An electron and a repulsive charge in a hard sphere with a field gradient

In atomic units and without spin, H = ½p² + 1/r − 9(2z² − x² − y²) in the continuum ball r < 1, with ψ = 0 at its wall. Enclose E, the lowest level with L_z = 1 and even parity in z. Levels are counted within that sector.

Bounds are rounded outwards (lower ones and floors down, upper ones up). Gaps come from the printed numbers.

Split off U = −9(2z² − x² − y²), which is at least −18 in the ball. The rest separates, and local energies bound its first levels:
level | orbital | at least | with U = −18
1 | 2p | 11.92 | −6.08
2 | 4f | 25.92 | 7.92
3 | 3p | 32.17 | 14.17
4 | 6h | 45.15 | 27.15

Try f = r(1 − r)Y(1, 1), where Y(ℓ, m) are normalized spherical harmonics with Condon–Shortley signs.
  (2z² − x² − y²)Y(1, 1) = r²[−(2/5)Y(1, 1) + (6√14/35)Y(3, 1)], and ⟨r²⟩ = 5/12.
With ⟨½p²⟩ = 21/2 and ⟨1/r⟩ = 7/4, E ≤ 10.5 + 1.75 + 1.5 ≤ 13.75, and the variance is 39.76. Temple's bound E ≥ ⟨H⟩ − variance/(ρ − ⟨H⟩) needs a floor ρ under level 2 but above ⟨H⟩, and 7.92 is too low.

To raise it, replace U by sU − 18(1 − s), so that every level rises with s. A floor ρ for one level then stays valid at larger s. There, each negative root of (H − ρ)v = μ(H − ρ)²v in a basis gives a floor ρ + 1/μ for one of the levels below (Lehmann). With 56 polynomials, and each s chosen beforehand from their Ritz values:
s | floor used | new floors, from level 1 | seconds, given the matrices
0.65 | 27.15 for level 4 | 6.31, 18.27, 26.76 | 0.004
1 | 26.76 for level 3 | 12.76, 23.75 | 0.003
With ρ = 23.75 as the floor for level 2, the single function f gives E ≥ 13.750 − 39.76/10 ≥ 9.7. Two orthogonal functions, each normalized, do better:
function | row of H | row of H² | coefficient
r(1 − r)Y(1, 1) | 13.750, 2.827 | 228.82, 248.50 | 5
r(1 − r)(r − 5/8)Y(1, 1) | 2.827, 36.374 | 248.50, 1872.17 | −1
That mixture has ⟨H⟩ ≈ 351.854/26 ≈ 13.533, ⟨H²⟩ ≈ 5107.67/26 ≈ 196.45 and variance 13.3, so 12.2 ≤ E ≤ 13.6.

Lehmann's lower bound is Temple's for the best mixture. Here it and Ritz's upper bound use polynomials in r, x, y and z that vanish at the wall, and Δ ≈ 11.0 is the distance to level 2.
degree | functions | Lehmann from 23.75 | Ritz | gap/Δ | seconds, given the matrices
2 | 1 | 9.7 | 13.8 | 0.37 | 0.003
3 | 2 | 12.2 | 13.5 | 0.12 | 0.003
4 | 4 | 12.67 | 12.89 | 0.020 | 0.003
5 | 6 | 12.758 | 12.786 | 0.0025 | 0.003
6 | 9 | 12.7632 | 12.7692 | 5.5e-4 | 0.003
8 | 16 | 12.764420 | 12.764516 | 8.7e-6 | 0.003
10 | 25 | 12.7644484 | 12.7644532 | 4.4e-7 | 0.003
The first floor, 7.92, is below E itself.

The best function has ⟨2z² − x² − y²⟩ ≈ −0.0180 (f has −0.167), and its largest weights are 0.9531 on Y(1, 1), 0.0462 on Y(3, 1), 6.2e-4 on Y(5, 1) and 3.3e-6 on Y(7, 1) (uncertified).

Scaling the applied field:
factor | steps in s | level 2's floor before | after | lower | upper
0.1 | 1 | 24.12 | 25.74 | 12.0605 | 12.0606
0.3 | 1 | 20.52 | 25.34 | 12.2998 | 12.2999
0.7 | 2 | 13.32 | 24.46 | 12.6456 | 12.6457
1 | 2 | 7.92 | 23.75 | 12.7644 | 12.7645
1.3 | 3 | 2.52 | 23.03 | 12.7329 | 12.7330